Electrons at fillings 1/9, 3/10 and 4/9 of the n = 1 Landau level, between two metal gates

Spin-polarized electrons on the infinite plane are confined to the n = 1 Landau level, with ν particles per flux quantum. Lengths are in magnetic lengths ℓ, and energies in e²/ℓ. Metal planes lie at distance 1.5 on both sides. The pair potential is v(r) = Σⱼ (−1)ʲ/√(r² + 9j²), summed over all integers j, with transform v̂(k) = 2π tanh(1.5k)/k. The level's form factor is F = 1 − (1/2)x, with x = k². We bound ε, the least interaction energy per particle less the uniform mean field, in this projected model.

Bounds are rounded outwards: lower ones and their terms down, and upper ones (the trial states' energies) up. Gaps and percentages come from the printed numbers.

The guiding centres Rⱼ have a structure factor s = ⟨|Σⱼ exp(ik·Rⱼ)|²⟩/N ≥ 0, averaged over angles and without the mean density's peak. Write x = k² and [f] = ∫s f exp(−x/2) dx. A particle has on average aₘ = 2ν − 2(−1)ᵐ + [Lₘ] ≥ 0 partners of relative angular momentum m, with Laguerre's Lₘ(x). The statistics make aₘ = 0 for even m. With U = (1 − (1/2)x)² v̂/(4π), ε = ε₀ + [U]/2, where ε₀ = −½∫U exp(−x/2) dx = −0.296191, rounded down. Since s ≥ 0, any W ≤ U has [W] ≤ [U]. A certificate is a W whose moment the constraints bound from below. Interval arithmetic proves each inequality for all x > 0.

Those are the pair constraints. For three-fermion operators O, ⟨O†O + OO†⟩ ≥ 0 gives matrix conditions on the same unknowns. T2 is for a pair with odd m and a hole with angular momentum j about it, up to some m + j. Its diagonal is aₘ/4 + [ψ] ≥ 1, where ψ = 2(i!/(i + l)!) xˡ Lᵢ⁽ˡ⁾(x)² exp(−x/2), i = min(m, j) and l = |m − j|. T1 is for three particles, up to some total angular momentum, and starts with 3a₁ + a₃ ≥ 16 − 16/(3ν).

ν = 1/9.
W = 0.2312L₀ + 0.0857L₁ + 0.1516L₂ + 0.0455L₃ + 0.0163L₄ + 0.0056L₅ = 0.5359 − 0.6186x + 0.4419x²/2 − 0.1667x³/6 + 0.0443x⁴/24 − 0.0056x⁵/120 ≤ U

x | 0.5 | 1.1 | 2 | 4.9 | 7 | 12.9
U | 0.3126 | 0.0886 | 0 | 0.4737 | 1.180 | 4.135
W | 0.2785 | 0.0884 | −0.0117 | 0.4734 | 1.150 | 4.127

So [W] = 0.5246 − 1.0718ν + 0.0857a₁ + 0.0455a₃ + 0.0056a₅, and ε ≥ −0.296191 + 0.202755 = −0.093436.

ν = 3/10. Use T2 for m = 1 and j = 2, with ψ = x(2 − x)² exp(−x/2). The optimum with pair constraints alone violates it, with a₁/4 + [ψ] = 0.909.
W = 0.0964L₀ + 0.0074L₁ + 0.0867L₂ + 0.007L₃ + 0.0296ψ = 0.1975 − 0.2018x + 0.1077x²/2 − 0.007x³/6 + 0.0296ψ ≤ U

x | 0.5 | 1 | 2 | 4 | 6.6 | 11.4 | 15
U | 0.3126 | 0.1131 | 0 | 0.2488 | 1.029 | 3.271 | 5.454
W | 0.1359 | 0.0663 | −0.00003 | 0.2413 | 1.028 | 3.267 | 5.391

So [W] = 0.367 − 0.395ν + 0.007a₃ + 0.0296(a₁/4 + [ψ] − 1), and ε ≥ −0.29620 + 0.12425 = −0.17195.

ν = 4/9. Use T2 for m = 1 and j = 2, with ψ = x(2 − x)² exp(−x/2). The optimum with pair constraints alone violates it, with a₁/4 + [ψ] = 0.690.
W = 0.1072L₀ + 0.018075L₁ + 0.0887L₂ + 0.0072L₃ + 0.0351ψ = 0.221175 − 0.217075x + 0.1103x²/2 − 0.0072x³/6 + 0.0351ψ ≤ U

x | 0.5 | 1 | 1.7 | 4 | 6.8 | 12.1
U | 0.3126 | 0.1131 | 0.0083 | 0.2488 | 1.104 | 3.666
W | 0.1570 | 0.0793 | 0.0079 | 0.2345 | 1.101 | 3.645

So [W] = 0.19215 + 0.0041a₃ + 0.0351(a₁/4 + [ψ] − 1) + 0.0031(3a₁ + a₃ − 4), and ε ≥ −0.29620 + 0.09607 = −0.20013.

Upper bounds come from Hartree–Fock states. Uniform occupation gives νε₀, and each density wave adds its direct energy less its exchange. Laughlin's 1/p state has aₘ = 0 for m < p, so its energy is at most the largest that the constraints then allow. Each crystal starts as named and is iterated towards self-consistency, which changes its pattern where marked. One crystal that converged poorly is left out.

State | ν = 1/9 | ν = 3/10 | ν = 4/9
uniform occupation | −0.03291 | −0.0888 | −0.1316
stripes | −0.07035 (period 5.7) | −0.1389 (period 4.9) | −0.1746 (period 4.9)
triangular Wigner crystal | −0.08074 | −0.1469 | −0.1691
triangular crystal of 2-particle bubbles | −0.07684 (relaxed to a honeycomb) | −0.1366 | −0.1770
Laughlin fluid | −0.07219 (1/9) | −0.0900 (1/3 with quasiholes) | –
triangular crystal of 3-particle bubbles | – | – | −0.1675
domains of Laughlin's 1/3 and 2/3 | – | – | −0.1186

Optimized lower bounds follow, first from the pair constraints up to a given m, and last with one group of them left out.

Constraints | ν = 1/9 | ν = 3/10 | ν = 4/9 | Time
s ≥ 0 alone | −0.29620 | −0.2962 | −0.2962 | –
m ≤ 1 | −0.29620 | −0.2962 | −0.2962 | 0.03 s
m ≤ 3 | −0.11759 | −0.1755 | −0.2054 | 0.05 s
m ≤ 5 | −0.09323 | −0.1743 | −0.2054 | 0.07 s
m ≤ 7 | −0.08575 | −0.1733 | −0.2054 | 0.06 s
m ≤ 11 | −0.08227 | −0.1730 | −0.2049 | 0.07 s
m ≤ 15 | −0.08194 | −0.1727 | −0.2048 | 0.1 s
m ≤ 19 | −0.08194 | −0.1727 | −0.2047 | 0.1 s
pairs and T1 to 15 | −0.08194 | −0.1727 | −0.1976 | 0.2 s
pairs and T2 to 4 | −0.08194 | −0.1716 | −0.1996 | 0.1 s
pairs and T2 to 10 | −0.08194 | −0.1658 | −0.1939 | 0.4 s
pairs and T1 to 15 and T2 to 16 | −0.08193 | −0.1632 | −0.1914 | 1.7 s
m ≤ 19 without the statistics' zeros | −0.08194 | −0.1734 | −0.2052 | –
m ≤ 19 without aₘ ≥ 0 | −0.15466 | −0.1848 | −0.2078 | –

With gaps relative to the best trial state's gain over uniform occupation:
At ν = 1/9, −0.08193 ≤ ε ≤ −0.08074 (2.5%); T1 and T2 close 0.83% of the gap that pairs leave.
At ν = 3/10, −0.1632 ≤ ε ≤ −0.1469 (28%); T1 and T2 close 37% of the gap that pairs leave.
At ν = 4/9, −0.1914 ≤ ε ≤ −0.1770 (32%); T1 and T2 close 48% of the gap that pairs leave.

The first amplitudes at the relaxations' optima are uncertified, and 0 means under 0.0005.

m | 1 | 3 | 5 | 7
pseudopotential Vₘ | 0.119 | 0.0687 | 0.0215 | 0.00877
ν = 1/9: aₘ with pair constraints | 0 | 0 | 0 | 0
with T1 and T2 | 0 | 0 | 0 | 0
in the best trial state | 0 | 0.0006 | 0.01 | 0.06
ν = 3/10: aₘ with pair constraints | 0 | 0 | 3.73 | 2.56
with T1 and T2 | 0.34 | 0 | 2.71 | 1.54
in the best trial state | 0.17 | 1.04 | 1.92 | 1.68
ν = 4/9: aₘ with pair constraints | 1.01 | 0 | 5.18 | 1.70
with T1 and T2 | 1.23 | 0.55 | 3.07 | 1.97
in the best trial state | 1.26 | 1.22 | 1.98 | 2.29